Ising model on the double hcp lattice, with J₁, J₁′ and J₁″

The infinite double hcp lattice has sites (0,0,0), (0,0,2) of type A and (0,1,−1), (1,0,1) of type B, repeated with periods (1,1,0), (−1,2,0) and (0,0,4), with metric R² = x² + xy + y² + 2z². Each site has a spin σ = ±1, and H = Σ J σᵢσⱼ, counting each pair once, with couplings labelled by symmetry class.

class | R² | example | pairs per site
1 | 3 | (0,0,0) to (1,0,1), A–B | 3
1′ | 3 | (0,0,0) to (1,1,0), A–A | 3/2
1″ | 3 | (1,0,1) to (0,2,1), B–B | 3/2

Bound the ground-state energy per site, E₀, for (J₁, J₁′, J₁″) = (−3, 2, 2), (8, 9, −3), (−12, −7, 13) and (3, 3, 1).

With spatial averages C = ⟨σᵢσⱼ⟩, the energy per site is E = 3J₁C₁ + (3/2)J₁′C₁′ + (3/2)J₁″C₁″. An inequality that holds in every state of a small cluster can be averaged over all the cluster's symmetry images. That makes it a linear constraint on these moments in any configuration, periodic or not. Below, a, b, c, … are the values on a cluster's sites, in order, and brackets give the classes of their pairs. Each step adds a constraint that the last optimum violates, and minimizes E again. The steps were picked from a wider search, with the final certificate known.

For (−3, 2, 2), E = −9C₁ + 3C₁′ + 3C₁″. Term by term, E ≥ −15 at the moments (C₁, C₁′, C₁″) = (1, −1, −1).
On the equilateral triangle a (0,0,0), b (0,−1,1), c (1,0,1) [ab, ac in class 1; bc in 1″], ⟨(b+c−a)²⟩ = 3 − 4C₁ + 2C₁″ ≥ 1, as the sum is odd, so L₁ = 1 − 2C₁ + C₁″ ≥ 0. It was −2 at the last optimum; now linear programming gives E ≥ −9 at (1, −1, 1).
On the equilateral triangle a (0,0,0), b (1,1,0), c (1,0,1) [ac, bc in 1; ab in 1′], (a+b−c)² ≥ 1 gives L₂ = 1 − 2C₁ + C₁′ ≥ 0. It was −2; now E ≥ −6 at (0, −1, −1).
On (2,−1,0), (0,0,0), (1,1,0) [all pairs in class 1′], (a+b+c)² ≥ 1 gives L₃ = 1 + 3C₁′ ≥ 0. It was −2; now E ≥ −5 at (1/3, −1/3, −1/3).
The certificate is E + 5 = 3L₁ + (3/2)L₂ + (1/2)L₃, in which no term is negative. From above, a search of periodic cells suggests σ = −1 only where x + y + z ≡ 0 mod 2 (8-site cell). Per cell 8 of 24, 8 of 12 and 8 of 12 pairs are antiparallel, which matches the optimum, so E₀ = −5.
Relative to the ordering energy (a uniformly random configuration’s energy minus this one’s), 5, the gap went 200%, 80%, 20%, 0, and dropping one constraint reopens it to 80% (L₁), 40% (L₂) or 20% (L₃). For general couplings the multipliers are 3J₁″/2 on L₁, (−3J₁ − 3J₁″)/2 on L₂ and (J₁ + J₁′ + J₁″)/2 on L₃. Varying J₁′ alone, the proof holds for J₁′ ≥ 1. Below 1 the structure is beaten by σ = +1 everywhere, with moments (1, 1, 1).

For (8, 9, −3), E = 24C₁ + (27/2)C₁′ − (9/2)C₁″. With L₁ to L₃, E ≥ −33 at (−1, −1/3, 1).
On the sites of L₂, (a+b+c)² ≥ 1 gives L₄ = 1 + 2C₁ + C₁′ ≥ 0. It was −4/3; now E ≥ −17 at (−1/3, −1/3, 1).
The certificate is E + 17 = (1/2)L₃ + 12L₄ + (9/2)(1 − C₁″). Take σ = +1 only where 2x + 3z ≡ 0, 2 mod 6 (12-site cell). Per cell 24 of 36, 12 of 18 and 0 of 18 pairs are antiparallel, which matches the optimum, so E₀ = −17.
Relative to the ordering energy, 17, the gap went 94%, 0, and dropping one constraint reopens it to 5.9% (L₃) or 94% (L₄). As C₁ = −1/3 − (1/6)L₃ + (1/2)L₄, any configuration within ε of E₀ has −1/3 − (1/3)ε ≤ C₁ ≤ −1/3 + (1/24)ε.

For (−12, −7, 13), E = −36C₁ − (21/2)C₁′ + (39/2)C₁″. With L₁ to L₄, E ≥ −30 at (0, 1, −1).
On (1,0,1), (2,1,1), (0,2,1) [all pairs in class 1″], (a+b+c)² ≥ 1 gives L₅ = 1 + 3C₁″ ≥ 0. It was −2; now E ≥ −29 at (1/3, 1, −1/3).
The certificate is E + 29 = 18L₁ + (1/2)L₅ + (21/2)(1 − C₁′). Take σ = −1 only where 2y + 3z ≡ 1 mod 6 (12-site cell). Per cell 12 of 36, 0 of 18 and 12 of 18 pairs are antiparallel, which matches the optimum, so E₀ = −29.
Relative to the ordering energy, 29, the gap went 3.4%, 0, and dropping one constraint reopens it to 83% (L₁) or 3.4% (L₅). The simpler choice of σ = +1 everywhere has moments (1, 1, 1), so the certificate's nonzero term is L₅ = 4, and it lies (1/2)·4 = 2 above the lower bound.

For (3, 3, 1), E = 9C₁ + (9/2)C₁′ + (3/2)C₁″. With L₁ to L₅, E ≥ −5 at (−1, 1, −1/3).
The certificate is E + 5 = (9/2)L₄ + (1/2)L₅. Take σ = −1 only where x + y ≡ 0 mod 2 (8-site cell). Per cell 16 of 24, 8 of 12 and 8 of 12 pairs are antiparallel, and the moments are (−1/3, −1/3, −1/3), so E₀ = −5.
Relative to the ordering energy, 5, dropping one constraint reopens the gap to 120% (L₄) or 20% (L₅). The simpler choice of σ = −1 on type A and σ = +1 on type B has moments (−1, 1, 1), so the certificate's nonzero term is L₅ = 4, and it lies (1/2)·4 = 2 above the lower bound.

The searches whose results were kept took 0.8 s.